Raising a lower bound for paired electrons, a few operators at a time: three empty orbitals and two lone pairs of CaBe at 6.90 Å

CaBe, with its nuclei 6.90 Å apart along z. We keep 4 electrons in 5 delocalized RHF/def2-SVP orbitals, named by their main parts, and freeze the other 20. Filled in the mean field: 1 = s(Be), 2 = s(Ca). Empty: 3 = pz(Be) − pz(Ca), 4 = px(Be), 5 = pz(Be) + pz(Ca).

We keep only the states in which every orbital is empty or holds a pair (seniority zero), so that each orbital is a pseudospin. Let b_p remove the pair from orbital p, and n_p = b_p†b_p. Operators on different orbitals commute, b_p b_p = 0 and b_p b_p† = 1 − n_p. Then H = Σ ε_p n_p + Σ_(p<q) [V_pq n_p n_q + K_pq (b_p†b_q + b_q†b_p)], where ε is the energy of a pair, V the repulsion of two pairs and K the exchange integral. It is defined by these rounded values, in millihartree, and any others are zero.
ε1 = −1256, ε2 = −912, ε3 = −880, ε4 = −964, ε5 = −967
V12 = 307, V13 = 591, V14 = 1208, V15 = 944, V23 = 620, V24 = 304, V25 = 461, V34 = 607, V35 = 520, V45 = 984
K13 = 23, K14 = 72, K15 = 50, K23 = 34, K25 = 16, K34 = 6, K35 = 94, K45 = 13

E₀ is the lowest energy of this H for 2 pairs. Leaving out states can only raise the energy, so a lower bound for this H is not one for the whole active space. ⟨H⟩ is linear in the moments, the expectation values of normal-ordered products. As H is real, we can take the state to be real, so that a product and its adjoint have the same moment. Minimizing ⟨H⟩ over all values of the moments that meet a chosen set of necessary conditions is a semidefinite program, and gives a lower bound (the moment or sum-of-squares hierarchy, or bootstrap).

The conditions that we impose are:
- Products of occupations have the moments of some probability distribution over determinants with 2 pairs. Any other moment has the box bounds ±0.5.
- The square O†O has ⟨O†O⟩ ≥ 0 for every real combination O of the operators in a chosen basis, so that their moment matrix ⟨A†B⟩ is positive semidefinite. The basis can hold products of b, b† and n on up to two orbitals. The matrix has a block for each change in the number of pairs: b (with nb), b† (with nb†), b†b (with 1, n and nn), bb and b†b†. A moment enters the program when it first appears in H or in a condition, so a larger basis can bring new unknowns. So we test a candidate on the known part of its matrix, leaving out the operators whose products with it are new moments.

This H is small enough to diagonalize, so we do that first. To make a trial state, we take the main kets of the exact lowest state, and optimize and round their amplitudes. This trial state, which we don't normalize, gives an upper bound. Its kets list the orbitals that hold a pair.
ψ = 500|1 2⟩ − 114|2 4⟩ − 52|1 3⟩ − 49|2 5⟩ + 12|3 4⟩ − 9|2 3⟩ + 8|3 5⟩ − 5|1 5⟩
Its energy is U ≈ −1886.364, and its correlation energy, counted from its first ket, is 25. The orbitals hold 1.88, 1.98, 0.02, 0.10 and 0.02 electrons. By the gap we mean U minus the lower bound, and by a gain or loss a rise or fall of the lower bound. We also use E₀ to judge our progress and decide when to stop.

We start with an empty basis. The bound is then −2169.0.

At each step we look for single operators or small groups that would rule out the current minimizer, and shortlist them, mainly by cheap estimates that use ψ. We try each candidate by solving again, and keep the one that raises the bound most per operator. Those that we show or work through are picked afterwards: the winner, and a sample that favours large gains and violations. Choices are made before rounding, and ties or very near ties are broken arbitrarily. Gains, losses and computed bounds follow from the rounded gaps, so a very small gain or loss shows as zero. Moments, matrix entries, weights and other diagnostics are each rounded from unrounded values, so they can disagree in the last digits, or show as zero when small. Numbers are computed in floating point unless they are called proved. Proved bounds are rounded outwards, and the windows between them come from the printed numbers, as do percentages. By the minimizer we mean the optimal moments, taken near their analytic centre if they aren't unique.

The dual solution is a certificate: it writes ⟨H⟩ as the bound plus nonnegative terms, such as weighted squares. A term's slack is its value in ψ, so the slacks add up to the gap and show where the bound, or ψ, falls short. In a tight certificate, an operator's square can therefore have a large weight only if the operator nearly annihilates ψ. A certificate's split into squares isn't unique, so squares that we quote in different places can come from different splits.

Step 1. The gap is 282.6. We try 22 candidates, and show 10.
Terms with most slack, taking at most one from each block: 188(0.5 + ⟨b3†b5⟩) has 94; 144(0.5 + ⟨b1†b4⟩) has 41; 100(0.5 + ⟨b1†b5⟩) has 41.
(a) The minimizer has ⟨b3†b5⟩ = −0.5 (0.00 in ψ; coefficient 188 in ⟨H⟩, counting every term with this moment), ⟨n5⟩ = 0 and ⟨n3n5⟩ = 0. For O = b3†b5 + 0.4,
⟨O†O⟩ = [⟨n5⟩ − ⟨n3n5⟩] + 0.16 + 0.8⟨b3†b5⟩ = 0.00 + 0.16 − 0.40 = −0.24, against 0.17 in ψ.
Adding the constant and b3†b5 would constrain ⟨b3†b5⟩, whose box-bound term has slack 94. They gain 74.0.
(b) The minimizer has ⟨b1†b3⟩ = −0.5 (−0.02 in ψ; coefficient 46 in ⟨H⟩), ⟨b1†b5⟩ = −0.5 (−0.09 in ψ; coefficient 100 in ⟨H⟩), ⟨n1⟩ = 1 and ⟨n3⟩ = 0. For O = b3 + b5 + 0.6 b1,
⟨O†O⟩ = ⟨n3⟩ + ⟨n5⟩ + 0.36⟨n1⟩ + 2⟨b3†b5⟩ + 1.2⟨b1†b3⟩ + 1.2⟨b1†b5⟩ = 0.00 + 0.00 + 0.36 − 1.00 − 0.60 − 0.60 = −1.84, against 0.23 in ψ.
Adding b1, b3 and b5 would constrain ⟨b3†b5⟩, ⟨b1†b5⟩ and ⟨b1†b3⟩, whose box-bound terms have slack 94 + 41 + 22 = 157. They gain 159.7.
(c) The minimizer has ⟨b4†b5⟩ = −0.5 (0.02 in ψ; coefficient 26 in ⟨H⟩), ⟨b3†b4⟩ = −0.5 (0.00 in ψ; coefficient 12 in ⟨H⟩) and ⟨n4⟩ = 0. For O = b3 + b4 + b5,
⟨O†O⟩ = ⟨n3⟩ + ⟨n4⟩ + ⟨n5⟩ + 2⟨b3†b4⟩ + 2⟨b3†b5⟩ + 2⟨b4†b5⟩ = 0.00 + 0.00 + 0.00 − 1.00 − 1.00 − 1.00 = −3.00, against 0.12 in ψ.
Adding b3, b4 and b5 would constrain ⟨b3†b5⟩, ⟨b4†b5⟩ and ⟨b3†b4⟩, whose box-bound terms have slack 94 + 14 + 6 = 114. They gain 113.0.
Gains from other candidates: the constant, b1†b5 and b5†b3 → 116.0; b1, b3 and b4 → 82.6; b1, b4 and b5 → 113.5; b2, b3 and b5 → 140.2; b3 and b5 → 94.0; b3† and n3b5† → 68.1; n3b5† and n5b3† → 94.0.
We keep b1, b3 and b5. To see why b5 and b1 go together, note that b5|2 5⟩ = b1|1 2⟩. These kets have amplitudes −49 and 500 in ψ, so they cancel in b5 + 0.098 b1. Its square averages to 0.00013 in ψ, against 0.0093 for b5 alone. The new certificate has b1 in the square of b5 + 0.46 b3 + 0.15 b1, with weight 342, and its cross terms with b1 supply all of the coefficient 100 of ⟨b1†b5⟩ in ⟨H⟩.

Step 2. The gap is 122.9. We try 23 candidates, and show 8.
(a) The minimizer has ⟨b1†b4⟩ = −0.5 (−0.21 in ψ; coefficient 144 in ⟨H⟩), ⟨n1⟩ = 0.99, ⟨n4⟩ = 0 and ⟨n1n4⟩ = 0. For O = b1†b4 + 0.4 n1,
⟨O†O⟩ = [⟨n4⟩ − ⟨n1n4⟩] + 0.16⟨n1⟩ + 0.8⟨b1†b4⟩ = 0.00 + 0.16 − 0.40 = −0.24, against 0.028 in ψ.
Adding n1 and b1†b4 would constrain ⟨b1†b4⟩, whose box-bound term has slack 41. They gain 55.5.
(b) For O = n4b1† + 0.4 n1b4†,
⟨O†O⟩ = [⟨n4⟩ − ⟨n1n4⟩] + 0.16[⟨n1⟩ − ⟨n1n4⟩] + 0.8⟨b1†b4⟩ = 0.00 + 0.16 − 0.40 = −0.24, against 0.028 in ψ.
Adding n1b4† and n4b1† would constrain ⟨b1†b4⟩, whose box-bound term has slack 41. They gain 55.5.
(c) The minimizer has ⟨b3†b4⟩ = −0.5 (0.00 in ψ; coefficient 12 in ⟨H⟩) and ⟨n3⟩ = 0.01. For O = b3 + b4,
⟨O†O⟩ = ⟨n3⟩ + ⟨n4⟩ + 2⟨b3†b4⟩ = 0.01 + 0.00 − 1.00 = −0.99, against 0.07 in ψ.
Adding b4 would constrain ⟨b1†b4⟩, ⟨b4†b5⟩ and ⟨b3†b4⟩, whose box-bound terms have slack 41 + 14 + 6 = 61. It gains 75.3.
Gains from other candidates: the constant, b1†b4 and b4†b3 → 60.4; n3 and b3†b4 → 6.0; b2 → 40.3; b3† and n3b2† → 25.7; n4b5† and n5b4† → 13.0.
We keep b4. Note that b4|2 4⟩ = b1|1 2⟩. These kets have amplitudes −114 and 500 in ψ, so they cancel in b4 + 0.23 b1. Its square averages to 0.00001 in ψ, against 0.049 for b4 alone. The new certificate has b4 in the square of b4 + 0.23 b1 + 0.04 b5 + …, with weight 312, and its cross terms with b4 supply all of the coefficient 144 of ⟨b1†b4⟩ in ⟨H⟩.

In tables, O combines the new operators, and perhaps some already in the basis, so that its square has a negative average at the minimizer.

Step 3. The gap is 47.6. We try 22 candidates, and show 8.
The off-diagonal moments that lower the minimizer's energy most, relative to ψ, are ⟨b2†b3⟩ = −0.5 (−0.10 in ψ; coefficient 68 in ⟨H⟩), ⟨b2†b5⟩ = −0.5 (−0.01 in ψ; coefficient 32 in ⟨H⟩) and ⟨b1†b3⟩ = −0.09 (−0.02 in ψ; coefficient 46 in ⟨H⟩).
The minimizer has ⟨b2†b3⟩ = −0.5 (−0.10 in ψ; coefficient 68 in ⟨H⟩), ⟨n2⟩ = 0.99 and ⟨n3⟩ = 0.01. For O = b3 + 0.4 b2,
⟨O†O⟩ = ⟨n3⟩ + 0.16⟨n2⟩ + 0.8⟨b2†b3⟩ = 0.01 + 0.16 − 0.40 = −0.23, against 0.087 in ψ.
Adding b2 would bring in the new moments ⟨b1†b2⟩ and ⟨b2†b4⟩, and constrain ⟨b2†b3⟩ and ⟨b2†b5⟩, whose box-bound terms have slack 27.0 + 15.7 = 42.7. It gains 41.0.
Other candidates:
add | O | ⟨O†O⟩ | in ψ | gain
n2, b2†b3 | b2†b3 + 0.4 n2 | −0.23 | 0.086 | 26.5
b2†, b3†, b5† | b2† + 0.4 b3† + 0.4 b5† | −0.47 | 0.24 | 41.4
b2†, b3†, n3b2† | b2† + n3b2† + 0.7 b3† | −0.88 | 0.24 | 26.5
b2†, n2b3† | b2† + 0.4 n2b3† | −0.23 | 0.086 | 26.5
b2†, n2b3†, n3b2† | b2† + n3b2† + 0.7 n2b3† | −0.88 | 0.24 | 26.5
b5†, n5b2† | n5b2† + 0.4 b5† | −0.23 | 0.15 | 12.8
n2b3†, n3b2† | n3b2† + 0.4 n2b3† | −0.23 | 0.086 | 26.5
We keep b2. Note that b3|1 3⟩ = b2|1 2⟩. These kets have amplitudes −52 and 500 in ψ, so they cancel in b3 + 0.1 b2. Its square averages to 0.00036 in ψ, against 0.011 for b3 alone. The new certificate has b2 in the square of b3 + 0.47 b5 + 0.13 b2 + 0.1 b1, with weight 253, and its cross terms with b2 supply all of the coefficient 68 of ⟨b2†b3⟩ in ⟨H⟩.

Step 4. The gap is 6.59. We try 22 candidates, and show 8.
Terms with most slack: 6.8(0.5 − ⟨b1†b2⟩) has 3.4; 160⟨n2n5⟩ has 1.4.
Off the diagonal, the energy is lowered most by ⟨b1†b5⟩ = −0.14 (−0.09 in ψ; coefficient 100 in ⟨H⟩), ⟨b1†b3⟩ = −0.09 (−0.02 in ψ; coefficient 46 in ⟨H⟩), ⟨b2†b3⟩ = −0.14 (−0.10 in ψ; coefficient 68 in ⟨H⟩) and ⟨b2†b5⟩ = −0.08 (−0.01 in ψ; coefficient 32 in ⟨H⟩).
The minimizer has ⟨b1†b2⟩ = 0.5 (0.00 in ψ; coefficient 0 in ⟨H⟩), ⟨n1⟩ = 0.93 and ⟨n1n2⟩ = 0.93. For O = b2†b1 + 0.5 n1 − 0.7,
⟨O†O⟩ = [⟨n1⟩ − ⟨n1n2⟩] + 0.25⟨n1⟩ + 0.49 − 1.4⟨b1†b2⟩ − 0.7⟨n1⟩ = 0.00 + 0.23 + 0.49 − 0.70 − 0.65 = −0.63, against 0.073 in ψ.
Adding the constant, n1 and b2†b1 would constrain ⟨b1†b2⟩, whose box-bound term has slack 3.4. They gain 3.38.
Other candidates:
add | O | ⟨O†O⟩ | in ψ | gain
1, b1†b2, n2 | b1†b2 + 0.6 n2 − 0.8 | −0.70 | 0.10 | 3.19
1, b2†b1 | b2†b1 − 0.4 | −0.24 | 0.17 | 3.23
n1, b1†b2, n2 | b1†b2 − 0.8 n1 + 0.6 n2 | −0.70 | 0.12 | 3.07
b2†b1, n2, n1n2 | b2†b1 − 0.7 n2 + 0.5 n1n2 | −0.64 | 0.072 | 3.38
n2b1 | b1 − 0.9 n2b1 − 0.5 b2 | −0.25 | 0.26 | 3.24
b1†, n1b2† | n1b2† − 0.9 b1† | −0.85 | 0.053 | 3.38
n1b2†, n2b1† | n1b2† − n2b1† | −1.0 | 0.06 | 3.38
We keep n2b1. Note that n2b1|1 2⟩ = b1|1 2⟩. So this ket of ψ is annihilated by n2b1 − b1. Its square averages to 0.010 in ψ, against 0.93 for n2b1 alone. The new certificate has n2b1 in the square of b1 − n2b1 − 0.04 b2, with weight 77.

If a square averages to −v at the minimizer, forcing it up to zero should raise the bound by about kv²/2, where k is its stiffness. A new operator often gains more than that, since it allows other squares too. One extra solve gives the stiffness of every square: 1/k = gᵀ(∇²Φ)⁻¹g, where g is the gradient of that average with respect to the independent moments, and Φ = −μ Σ log det is the interior-point solver's barrier, summed over the blocks and scalar inequalities, at the central path's point with μ = gap/200. These estimates can be a poor guide, so we leave them out at steps where box bounds account for much of the gap, and out of a step's table, or its set of worked examples, if that has an estimate far above the gap.

Step 5. The gap is 3.35. We try 22 candidates, and show 10.
Terms with most slack: 148⟨n2n5⟩ has 1.3; the square of n2b1 − 0.87 b1 + 0.85 b5 + 0.78 b3 + … with weight 60 has 1.0.
(a) The minimizer has ⟨n2⟩ = 0.980 (0.989 in ψ), ⟨n2b1†b5⟩ = −0.128 (−0.09 in ψ; coefficient 0 in ⟨H⟩), ⟨n4⟩ = 0.05, ⟨n5⟩ = 0.02, ⟨n1n2⟩ = 0.934, ⟨b4†b5⟩ = 0.03 and ⟨n2b1†b4⟩ = −0.209. For O = n2b1† + 0.2 b4† + 0.1 b5†,
⟨O†O⟩ = [⟨n2⟩ − ⟨n1n2⟩] + 0.04[1 − ⟨n4⟩] + 0.01[1 − ⟨n5⟩] + 0.4⟨n2b1†b4⟩ + 0.2⟨n2b1†b5⟩ + 0.04⟨b4†b5⟩ = 0.0460 + 0.0380 + 0.0098 − 0.0836 − 0.0256 + 0.0012 = −0.0142, against 0.0033 in ψ.
Adding b4†, b5† and n2b1† would give the enlarged matrix the lowest eigenvalue −0.013, whose eigenvector's square has stiffness 19000, which suggests a gain of 1.6. They gain 1.58.
(b) The minimizer has ⟨b1†b2⟩ = 0.043 (0.00 in ψ; coefficient 0 in ⟨H⟩), ⟨b1†b5⟩ = −0.129 (−0.09 in ψ; coefficient 100 in ⟨H⟩), ⟨n1⟩ = 0.9354 (0.942 in ψ), ⟨n5⟩ = 0.0178, ⟨n1n2⟩ = 0.9335 and ⟨n1n5⟩ = 0. For O = b2†b1 − 0.9 b1†b5 − 0.2,
⟨O†O⟩ = [⟨n1⟩ − ⟨n1n2⟩] + 0.81[⟨n5⟩ − ⟨n1n5⟩] + 0.04 − 0.4⟨b1†b2⟩ + 0.36⟨b1†b5⟩ = 0.0019 + 0.0144 + 0.0400 − 0.0172 − 0.0464 = −0.0073, against 0.023 in ψ.
Adding the constant, b1†b5 and b2†b1 would give eigenvalue −0.0049 and stiffness 14000, so we expect 0.17. They gain 0.14.
(c) The minimizer has ⟨n2n5⟩ = 0 (0.009 in ψ). For O = n2b5 + 0.1 n2b1,
⟨O†O⟩ = ⟨n2n5⟩ + 0.01⟨n1n2⟩ + 0.2⟨n2b1†b5⟩ = 0.0000 + 0.0093 − 0.0256 = −0.0163, against less than 0.0001 in ψ.
Adding n2b5 would bring in the new moments ⟨n2b3†b5⟩ and ⟨n2b4†b5⟩, and give eigenvalue −0.028 and stiffness 5400, so we expect 2.1. It gains 2.24.
Gains from other candidates: n3, b3†b5 and n3n5 → 0.29; b5†b1 and n2n5 → 2.22; b5†b3, n5 and n3n5 → 0.29; n1b2 → 0.14; n3b1 → 0.11; n3b5 → 0.16; b1b2 and b2b5 → 2.24.
We keep n2b5. Note that n2b5|2 5⟩ = n2b1|1 2⟩. These kets have amplitudes −49 and 500 in ψ, so they cancel in n2b5 + 0.098 n2b1. Its square averages to 0 in ψ, against 0.0089 for n2b5 alone. The new certificate has n2b5 in the square of n2b5 − 0.36 b5 + 0.12 n2b1 − 0.06 b1 + …, with weight 675.

Step 6. The gap is 1.107. We try 22 candidates, and show 8.
Terms with most slack: the square of n2b1 − 0.99 b1 + 0.63 b5 + 0.54 b3 + … with weight 24 has 0.69.
add | lowest eigenvector of the enlarged matrix | eigenvalue −v | eigenvector's square in ψ | k | kv²/2 | gain
1, n1, b2†b1 | 0.7 b2†b1 + 0.5 n1 − 0.5 | −0.061 | 0.018 | 1100 | 2.0 | 0.557
b2†b1, n2, n1n2 | 0.7 b2†b1 − 0.5 n2 + 0.5 n1n2 | −0.061 | 0.018 | 1200 | 2.2 | 0.559
n1b2 | 0.6 b1 − 0.5 n2b1 − 0.5 b2 + 0.4 n1b2 + … | −0.041 | 0.015 | 2100 | 1.8 | 0.559
n3b1 | 0.6 b1 − 0.5 n2b1 + 0.4 b3 − 0.4 n3b1 | −0.0037 | 0.0025 | 100000 | 0.68 | 0.658
n3b5 | 0.7 b5 − 0.5 n2b5 − 0.5 n3b5 − 0.2 b3 | −0.00063 | 0.00046 | 550000 | 0.11 | 0.228
b2†, n1b2†, n2b1† | 0.7 n2b1† − 0.5 n1b2† − 0.5 b2† | −0.12 | 0.034 | 300 | 2.2 | 0.559
n1b2†, n2b1† | 0.8 n1b2† − 0.6 n2b1† | −0.081 | 0.027 | 570 | 1.9 | 0.559
b1†b2†, b2†b3† | 0.7 b2†b3† + 0.7 b1†b2† | −0.012 | 0.0003 | 9000 | 0.65 | 0.687
We keep n3b1. The new certificate has n3b1 in the square of b1 − n3b1 − n2b1 + 0.1 b3, with weight 332.

Step 7. The gap is 0.449. We try 22 candidates, and show 9.
Terms with most slack: the square of b3 + 0.25 b5 − 0.23 n2b5 + 0.15 n2b1 + … with weight 286 has 0.17; 398⟨n2n3⟩ has 0.12.
(a) The minimizer has ⟨n3b1†b2⟩ = 0.011 (0.002 in ψ; coefficient 0 in ⟨H⟩), ⟨n1n3⟩ = 0.010 and ⟨n2n3⟩ = 0. For O = b2b3 − 0.6 b1b3,
⟨O†O⟩ = ⟨n2n3⟩ + 0.36⟨n1n3⟩ − 1.2⟨n3b1†b2⟩ = 0.0000 + 0.0036 − 0.0132 = −0.0096, against 0.0018 in ψ.
Adding b1b3 and b2b3 would give eigenvalue −0.0069 and stiffness 720, so we expect 0.017. They gain 0.034.
(b) The minimizer has ⟨n3n4⟩ = 0 (0.0005 in ψ) and ⟨n3b1†b4⟩ = −0.0022. For O = n3b4 + 0.2 n3b1,
⟨O†O⟩ = ⟨n3n4⟩ + 0.04⟨n1n3⟩ + 0.4⟨n3b1†b4⟩ = 0.00000 + 0.00040 − 0.00088 = −0.00048, against 0.000010 in ψ.
Adding n3b4 would bring in 4 new moments, and give eigenvalue −0.00076 and stiffness 63000, so we expect 0.018. It gains 0.011.
(c) The minimizer has ⟨n2b1†b3⟩ = −0.038 (−0.017 in ψ; coefficient 0 in ⟨H⟩), ⟨n1n2⟩ = 0.93 and ⟨n2n3⟩ = 0. For O = n2b3 + 0.04 n2b1,
⟨O†O⟩ = ⟨n2n3⟩ + 0.0016⟨n1n2⟩ + 0.08⟨n2b1†b3⟩ = 0.00000 + 0.00149 − 0.00304 = −0.00155, against 0.00045 in ψ.
Adding n2b3 would bring in the new moment ⟨n2b3†b4⟩, and give eigenvalue −0.0025 and stiffness 36000, so we expect 0.11. It gains 0.268.
Gains from other candidates: b3†b1, n3 and b3†b5 → 0.050; b3†b1 and n2n3 → 0.268; b3†b5 and n2n3 → 0.267; n3b2 → 0.034; b2b3 and b2b5 → 0.268; b2†b3† and b2†b5† → 0.046.
We keep n2b3.

Step 8. The gap is 0.181. We try 22 candidates, and show 11.
Terms with most slack: the square of n2b5 − 0.99 b5 − 0.95 n3b1 + 0.79 b1 + … with weight 141 has 0.109.
(a) The minimizer has ⟨n3b1†b2⟩ = 0.0093 (0.002 in ψ; coefficient 0 in ⟨H⟩), ⟨n1n3⟩ = 0.009 and ⟨n2n3⟩ = 0.000. For O = n3b2 − 0.6 n3b1,
⟨O†O⟩ = ⟨n2n3⟩ + 0.36⟨n1n3⟩ − 1.2⟨n3b1†b2⟩ = 0.0000 + 0.0032 − 0.0112 = −0.0080, against 0.0018 in ψ.
Adding n3b2 would bring in the new moments ⟨n3b2†b4⟩ and ⟨n3b2†b5⟩, and give eigenvalue −0.0065 and stiffness 580, so we expect 0.012. It gains 0.020.
(b) For O = b2b3 − 0.6 b1b3,
⟨O†O⟩ = ⟨n2n3⟩ + 0.36⟨n1n3⟩ − 1.2⟨n3b1†b2⟩ = 0.0000 + 0.0032 − 0.0112 = −0.0080, against 0.0018 in ψ.
Adding b1b3 and b2b3 would give eigenvalue −0.0057 and stiffness 830, so we expect 0.013. They gain 0.020.
(c) The minimizer has ⟨b3†b5⟩ = 0.00441 (0.0026 in ψ; coefficient 188 in ⟨H⟩), ⟨n3n5⟩ = 0.00128 (0.0002 in ψ), ⟨n1⟩ = 0.941, ⟨n3⟩ = 0.0103, ⟨n5⟩ = 0.01028, ⟨b1†b3⟩ = −0.0173, ⟨b1†b5⟩ = −0.0936 and ⟨n3b1†b5⟩ = −0.0023. For O = b5 − 0.6 n3b5 − 0.3 b3 + 0.1 b1,
⟨O†O⟩ = ⟨n5⟩ + 0.36⟨n3n5⟩ + 0.09⟨n3⟩ + 0.01⟨n1⟩ − 1.2⟨n3n5⟩ − 0.6⟨b3†b5⟩ + 0.2⟨b1†b5⟩ − 0.12⟨n3b1†b5⟩ − 0.06⟨b1†b3⟩ = 0.02108 (diagonal) − 0.02159 (cross terms) = −0.00051, against 0.00056 in ψ.
Adding n3b5 would bring in the new moments ⟨n3b2†b5⟩ and ⟨n3b4†b5⟩, and give eigenvalue −0.00040 and stiffness 420000, so we expect 0.034. It gains 0.050.
Gains from other candidates: b1†b3, n2 and b2†b3 → 0.020; n2, b2†b4 and b2†b5 → 0.010; b3†b1, n3 and b3†b5 → 0.050; n2b4 → 0.010; n5b3 → 0.016; b3†, n2b3† and n3b5† → 0.051; b1b3 and b3b4 → 0.010; b2†b3† and b2†b5† → 0.053.
We keep n3b5. The new certificate has n3b5 in the square of n3b5 − 0.67 b5 + 0.59 n2b5 + 0.14 n3b1 + …, with weight 489.

Step 9. The gap is 0.131. We try 22 candidates, and show 6.
Terms with most slack: the square of b1 + 0.92 n2b5 − 0.91 n2b1 − 0.87 n3b1 + … with weight 130 has 0.077.
add | eigenvector | −v | in ψ | k | kv²/2 | gain
n1b2 | 0.6 b1 − 0.6 n2b1 − 0.3 n3b1 + 0.2 n1b2 + … | −0.0022 | 0.0034 | 9400 | 0.023 | 0.063
n1b3 | 0.5 b3 + 0.5 b1 − 0.4 n2b1 − 0.4 n1b3 + … | −0.00052 | 0.00014 | 560000 | 0.076 | 0.060
b1†, b2†, b4† | 0.7 b2† − 0.7 b1† − 0.2 b4† | −0.016 | 0.0077 | 450 | 0.058 | 0.052
b2†, n2b1†, n2b4† | 0.7 n2b1† − 0.7 b2† + 0.2 n2b4† | −0.016 | 0.0076 | 440 | 0.056 | 0.051
b3b4, b3b5 | 0.9 b3b4 − 0.5 b3b5 | −0.00033 | 0.00016 | 670000 | 0.036 | 0.011
b1†b2†, b2†b3†, b2†b4† | 0.7 b1†b2† + 0.7 b2†b3† + 0.1 b2†b4† | −0.0014 | 0.00004 | 97000 | 0.10 | 0.067
We keep n1b2. The new certificate has n1b2 in the square of b1 − 0.94 n3b1 − 0.92 n2b1 + 0.05 n1b2 + …, with weight 52.

Step 10. The gap is 0.068. We try 23 candidates, and show 10.
Terms with most slack: the square of b3 − 0.97 n2b3 − 0.58 n3b5 + 0.18 b5 + … with weight 123 has 0.033; 26⟨n3n4⟩ has 0.014.
add | eigenvector | −v | in ψ | k | kv²/2 | gain
b2†b1, b2†b4 | b2†b4 + 0.2 b2†b1 | −0.00048 | 0.000008 | 290000 | 0.033 | 0.012
n1b3 | 0.8 n1b3 + 0.5 b3 + 0.09 n1b2 + 0.06 b2 + … | −0.00024 | 0.000035 | 28000 | 0.001 | 0.001
n2b4 | 0.8 b4 − 0.5 n2b4 + 0.2 b1 − 0.09 n2b1 + … | −0.00030 | 0.000013 | 750000 | 0.034 | 0.012
n3b2 | 0.8 n3b2 − 0.4 n3b1 + 0.2 n2b1 − 0.2 b1 + … | −0.0083 | 0.0029 | 380 | 0.013 | 0.024
n3b4 | 0.8 n3b4 + 0.5 b4 + 0.2 n3b1 + 0.1 b1 + … | −0.00077 | 0.000013 | 110000 | 0.033 | 0.012
n1b2†, n1b3†, n3b1† | 0.7 n1b2† − 0.7 n3b1† + 0.06 n1b3† | −0.0087 | 0.00043 | 600 | 0.023 | 0.022
n3b1†, n2b3†, n3b2† | 0.7 n3b2† − 0.7 n3b1† + 0.06 n2b3† | −0.0087 | 0.00041 | 650 | 0.025 | 0.024
b1b2, b1b3, b2b3 | 0.7 b1b3 − 0.7 b2b3 + 0.06 b1b2 | −0.0091 | <0.00001 | 590 | 0.024 | 0.024
b3b4, b3b5 | 0.9 b3b4 − 0.5 b3b5 | −0.00033 | 0.00015 | 820000 | 0.045 | 0.012
b1†b2†, b2†b4†, b2†b5† | b1†b2† + 0.2 b2†b5† + 0.2 b2†b4† | −0.00039 | 0.00016 | 380000 | 0.029 | 0.010
We keep n3b2. The new certificate has n3b2 in the square of b3 − 0.97 n2b3 − 0.85 n3b5 − 0.69 n3b2 + …, with weight 48.

With 12 operators added, the bound is −1886.408 and the gap is 0.044. We stop here, because little is left to gain in this way.

Gains from completing one block: b†b → 0.038; b → 0.036; b† → 0.038; bb → 0.015; b†b† → 0.033.
Putting every allowed operator into the basis would leave a gap of 0.006.

To see which of the first 9 choices still matter, we take each out of the final basis in turn:
operators | gain when added | loss if removed now
b1, b3, b5 | 159.7 | 282.6
b4 | 75.3 | 75.2
b2 | 41.0 | 46.3
n2b1 | 3.24 | 0.677
n2b5 | 2.24 | 0.006
n3b1 | 0.658 | 0.111
n2b3 | 0.268 | 0.253
n3b5 | 0.050 | 0.084
n1b2 | 0.063 | 0.063

For a proof in whole numbers, we take the conditions that we chose, and leave out operators or split blocks wherever that loses little. We then search for whole numbers near their sum-of-squares certificate for 20⟨H⟩, by lattice reduction and simulated annealing. Each Gram matrix Z below is given by its lower triangle. It is positive semidefinite, since in Gaussian elimination every pivot is positive, and so Σ Z_AB ⟨A†B⟩ ≥ 0.

n2b3: 19948
n2b5: 2778 17212
n3b5: 834 6976 12950
b5: −1504 −8987 −9062 10043
b3: −6283 −1274 −1445 1880 6299
b4: 0 0 0 260 120 6208
b1: −205 132 −739 1000 460 1440 1669
n3b1: 89 −521 1472 −733 −327 0 −1254 1368
n2b1: 557 698 521 −830 −352 0 −1228 1128 1221
n3b2: 597 299 611 −347 −618 0 −10 0 8 547
b2: −660 −346 −264 320 680 0 0 10 0 −67 79
n1b2: 3 91 0 0 0 0 58 −55 −49 0 −4 4
Pivots: 19948, 16825, 10118, 2447, 4034, 6180, 1125, 12, 0.21, 127, 0.41, 0.03

Subtract the averages of all these from 20⟨H⟩. For example, these coefficients of 20⟨H⟩ split as follows:
⟨b1†b3⟩: 920 = 920 (b)
⟨b1†b4⟩: 2880 = 2880 (b)
⟨b1†b5⟩: 2000 = 2000 (b)
⟨b2†b3⟩: 1360 = 1360 (b)
⟨b2†b5⟩: 640 = 640 (b)
⟨b3†b4⟩: 240 = 240 (b)
⟨b3†b5⟩: 3760 = 3760 (b)
⟨b4†b5⟩: 520 = 520 (b)
The part of the remainder that has only occupations is −26789⟨n1⟩ − 18319⟨n2⟩ − 23899⟨n3⟩ − 25488⟨n4⟩ − 29383⟨n5⟩ + 7379⟨n1n2⟩ + 12960⟨n1n3⟩ + 24160⟨n1n4⟩ + 18880⟨n1n5⟩ + 4605⟨n2n3⟩ + 6080⟨n2n4⟩ + 9982⟨n2n5⟩ + 12140⟨n3n4⟩ + 15574⟨n3n5⟩ + 19680⟨n4n5⟩ − 2256⟨n1n2n3⟩ − 13952⟨n2n3n5⟩.
Its lowest values on determinants are −37729 on n1n2, −37728 on n1n3, −37727 on n2n4, −37720 on n2n5, −37708 on n3n5 and −37613 on n2n3.
Every other moment cancels.
So E₀ ≥ −37729/20. The computed bound was −1886.408, so this shorter proof gives up 0.042.

With the trial state, we have proved −1886.450 ≤ E₀ ≤ −1886.364, a window of 0.086, or 0.34% of ψ's correlation energy. Our earlier diagonalization gave E₀ ≈ −1886.370, so the lower bound is off by 0.080 and the upper by 0.006.